H beside a point charge of −0.25 at a separation of 2, lowest π state: finding a lower bound with a short, complete proof

An electron moves around two fixed point charges on the z axis: A, of charge 1, at z = −1, and B, of charge −0.25, at z = 1. Its distances are a from A and b from B. E is the lowest level with angular momentum 1 about the z axis. In atomic units, without the constant Coulomb energy between A and B,
  H = −∇²/2 + V, with V = 1/(4b) − 1/a.
A large variational calculation gives a computed E, which guides the searches but is not used in the proofs. The task is to prove a lower bound without a basis set, and to find an upper bound.

Use the prolate spheroidal coordinates λ = (a + b)/2 and μ = (a − b)/2, and let p = λ² − μ², so that λ ≥ 1, −1 ≤ μ ≤ 1 and V = 5μ/(4p) − 3λ/(4p). The lowest state is unique and has no nodes beyond those that its symmetry forces, so it is χ times a function of λ and μ, where χ = x + iy. As ∇²χ = 0, ∇²(χf) = χΔf, where Δf = ∇²f + 2∇χ·∇f/χ. Then
  |∇λ|² = (λ² − 1)/p, |∇μ|² = (1 − μ²)/p, ∇λ·∇μ = 0, Δλ = 4λ/p, Δμ = −4μ/p.

The local energy of φ = χ exp(−S) is
  W = Hφ/φ = V + ΔS/2 − |∇S|²/2.
For any state ψ of this form, integration by parts gives ⟨ψ|H − W|ψ⟩ = ∫|∇ψ − ψ∇φ/φ|²/2 ≥ 0, so E ≥ inf W (Barta's inequality). Here S must be finite inside the region. It may have cusps, but no kink across a surface, which would add a delta function to W. To be checked by hand, the proof must be short, so allow at most 20 terms in the numerator of W minus a constant, as one fraction in λ and μ. Limits are for ε → 0⁺. Proved bounds are rounded outwards, the window comes from the printed bounds, and its percentage is rounded up.

A beam search adds simple terms to S one at a time, within that limit, with constants sized from the variational calculation. At each step it keeps up to three forms of S, judged by their gap to the computed E and the length of the numerator, and in all it tries about 50. The steps below retrace the winning form, and show in hindsight that all but the last fall short of the final bound. Each new term is compared with others that are picked afterwards, from those that do clearly worse, or from the best few of those that are too long for the search.

Start with S = αλ + βμ, for which
  W = −α²(λ² − 1)/(2p) − β²(1 − μ²)/(2p) + (8α − 3)λ/(4p) + (5 − 8β)μ/(4p).
A search over simple configurations finds a few that bound inf W from above.
  At λ = 1/ε + 1, μ = 0 (far away, in the midplane), W tends to W₁ = −α²/2.
  At λ = 1, μ = −0.5 (between A and B, 0.50 from A), W is W₂ = −β²/2 + 8α/3 + 4β/3 − 11/6.
  At λ = 1, μ = 0 (between A and B, in the midplane), W is W₃ = −β²/2 + 2α − 3/4.
So inf W ≤ 5W₁/6 + W₂/12 + W₃/12 = −5α²/12 − β²/12 + 7α/18 + β/9 − 31/144 = −7/80 − (15α − 7)²/540 − (3β − 2)²/108. Whatever the coefficients, that is at most −0.087.

Some candidates for a term γf, with all the coefficients optimized (computed):
  f | terms in the numerator | best γ | inf W
  ln(3 + λ) | 11 | 0.22 | −0.0759
  μ⁶ | 11 | no gain (meaning under about 1% of what is left to gain)
  ln(4 − μ) | 11 | −0.62 | −0.0870
  μ³ | 8 | −0.0069 | −0.0889
  ln(3 + λ + μ) | 15 | 0.24 | −0.0765
  λμ | 7 | no gain
  μ²/(10 + λ) | 24 | 0.17 | −0.0874
Another candidate within the limit, ln(λ² + μ²), does better at this step. But the winning form has f = ln(3 + λ), for which Δf = (4λ/(3 + λ) − (λ² − 1)/(3 + λ)²)/p, so that S = αλ + βμ + γ ln(3 + λ) and
  W = −β²(1 − μ²)/(2p) + (8α − 3)λ/(4p) + (5 − 8β)μ/(4p) + 2γλ/(p(3 + λ)) − γ(λ² − 1)/(2p(3 + λ)²) − (α + γ/(3 + λ))²(λ² − 1)/(2p).
A search over simple configurations finds a few that bound inf W from above.
  At λ = 1, μ = −1/3 (between A and B, 0.67 from A), W is W₁ = −β²/2 + 9α/4 + 3β/4 + 9γ/16 − 21/16.
  At λ = 6, μ = −1/3 (5.7 from A), W is W₂ = −315α²/646 − 35αγ/323 − 4β²/323 − 35γ²/5814 + 108α/323 + 6β/323 + 181γ/5814 − 177/1292.
  At λ = 6, μ = 1/3 (5.7 from B), W is W₃ = −315α²/646 − 35αγ/323 − 4β²/323 − 35γ²/5814 + 108α/323 − 6β/323 + 181γ/5814 − 147/1292.
So inf W ≤ 56W₁/2963 + 11572W₂/14815 + W₃/5 = −2835α²/5926 − 315αγ/2963 − 64β²/2963 − 35γ²/5926 + 1098α/2963 + 119484β/4785245 + 122γ/2963 − 591723/3828196, which is concave. Whatever the coefficients, that is at most −0.0755.

Some candidates for a term δf, with all the coefficients optimized (computed):
  f | terms in the numerator | best δ | inf W
  μ² | 17 | 0.018 | −0.07511
  ln(4 − μ) | 21 | −0.69 | −0.07503
  λ/(3 + λ) | 17 | 0.18 | −0.07547
  ln(3 − μ²) | 27 | −0.036 | −0.07537
  μ³ | 20 | −0.0077 | −0.07563
The winning form has f = μ², for which Δf = 2(1 − 5μ²)/p, so that S = αλ + βμ + γ ln(3 + λ) + δμ².
The optimum has α ≈ 0.376, β ≈ 0.613, γ ≈ 0.188 and δ ≈ 0.0178. To leave room to round the coefficients, aim for E ≥ −0.0752.

Round the coefficients to fractions one at a time, optimizing the rest again. Repeat with larger denominators, and keep the shortest proof found. With S = 0.376λ + 0.614μ + 0.188 ln(3 + λ) + 0.018μ²,
  p(V + 0.0752) = 0.0752λ² − 0.75λ + 1.25μ − 0.0752μ²
  pΔS/2 = 0.752λ + 0.376λ/(3 + λ) − 0.094(λ² − 1)/(3 + λ)² + 0.018 − 1.228μ − 0.09μ²
  p|∇S|²/2 = 0.5(0.376 + 0.188/(3 + λ))²(λ² − 1) + 0.5(1 − μ²)(0.614 + 0.036μ)²
The variables separate, as p(W + 0.0752) = F + G with
  F = 0.002λ + 0.0752λ² + 0.376λ/(3 + λ) − 0.094(λ² − 1)/(3 + λ)² − 0.5(0.376 + 0.188/(3 + λ))²(λ² − 1)
  G = 0.018 + 0.022μ − 0.1652μ² − 0.5(1 − μ²)(0.614 + 0.036μ)²
Numerically, F is lowest near λ = 1.00, at 0.17120, and G near μ = 0.00, at −0.17050. As p > 0, it is enough to prove F ≥ 0.171 and G ≥ −0.171.
Clearing the denominators of F,
  N = 62500(3 + λ)²(F − 0.171) = −36192 + 38426λ + 285λ² − 2601λ³ + 282λ⁴
Put λ = 1 + w, with w ≥ 0. Then
  N = 200 + 32321w − 5826w² − 1473w³ + 282w⁴
Rounding each coefficient down gives N ≥ 2Q, where
  Q = 100 + 16150w − 2915w² − 740w³ + 141w⁴
    Its terms come closest to cancelling near w = 5, so try simple squares, including some that are small there, and choose among them by linear programming:
    = 2w(320 + 69w)(5 − w)² + 100 + 150w + 35w² + 3w⁴
Clearing the denominators of G,
  M = 500000(0.171 + G) = 251 − 52μ + 11325μ² + 11052μ³ + 324μ⁴
Put μ = 2v − 1, with 0 ≤ v ≤ 1. Then
  M = 900 + 18316v − 79548v² + 78048v³ + 5184v⁴
Rounding each coefficient down gives M ≥ 20R, where
  R = 45 + 915v − 3980v² + 3900v³ + 259v⁴
    Its terms come closest to cancelling near v = 0.51, so try simple squares, including some that are small there, and choose among them by linear programming:
    = 5(1 − 2v)²(5 + 207v + 12v²) + 20(1 − v) + 19v⁴
In the final forms, every term is a product of squares and of factors that are nonnegative in the allowed ranges, so W ≥ −0.0752 everywhere, and E ≥ −0.0752.

For an upper bound, try ψ = χP exp(−S), with S = αλ and P a polynomial. With the parameters optimized (computed), a constant polynomial gives −0.068070.
For one more term in it, 10 candidates are tried. The best, and a few of those that do clearly worse, would give:
  λ: −0.068072
  μ⁴: −0.068071
  μ³: −0.070727
  μ: −0.074184
  λ³: −0.068071
Keep μ.
The other nine are tried for the next term, and are listed in the same way:
  μ²: −0.074436
  λμ²: −0.074366
  λ: −0.074184
Keep μ².

Take S = 11λ/28 and P = 19 − 12μ + 3μ². By the variational principle E ≤ ⟨WP² + |∇P|²/2⟩/⟨P²⟩, where ⟨X⟩ is the mean of X with weight |χ|² exp(−2S). Here
  W = V + ΔS/2 − |∇S|²/2 = (121 + 56λ + 1960μ − 121λ²)/(1568p)
  P² = 361 − 456μ + 258μ² − 72μ³ + 9μ⁴
  |∇P|²/2 = 18(4 − 4μ − 3μ² + 4μ³ − μ⁴)/p
The volume element times |χ|² is proportional to (1 − μ²)(λ² − 1)(λ² − μ²), with μ from −1 to 1 and λ from 1 to ∞. Every integrand is then a polynomial times exp(−kλ), and the integrals Aₙ of λⁿ exp(−kλ) obey Aₙ = A₀ + nAₙ₋₁/k.
With the exact means, ⟨P²⟩ ≈ 412.835 and ⟨WP² + |∇P|²/2⟩ ≈ −30.7280, which proves E ≤ −0.074431.

Together, −0.0752 ≤ E ≤ −0.074431, a window of 0.000769. The continuum for this symmetry starts at 0, so the state is bound, and the window is at most 1.1% of its binding energy.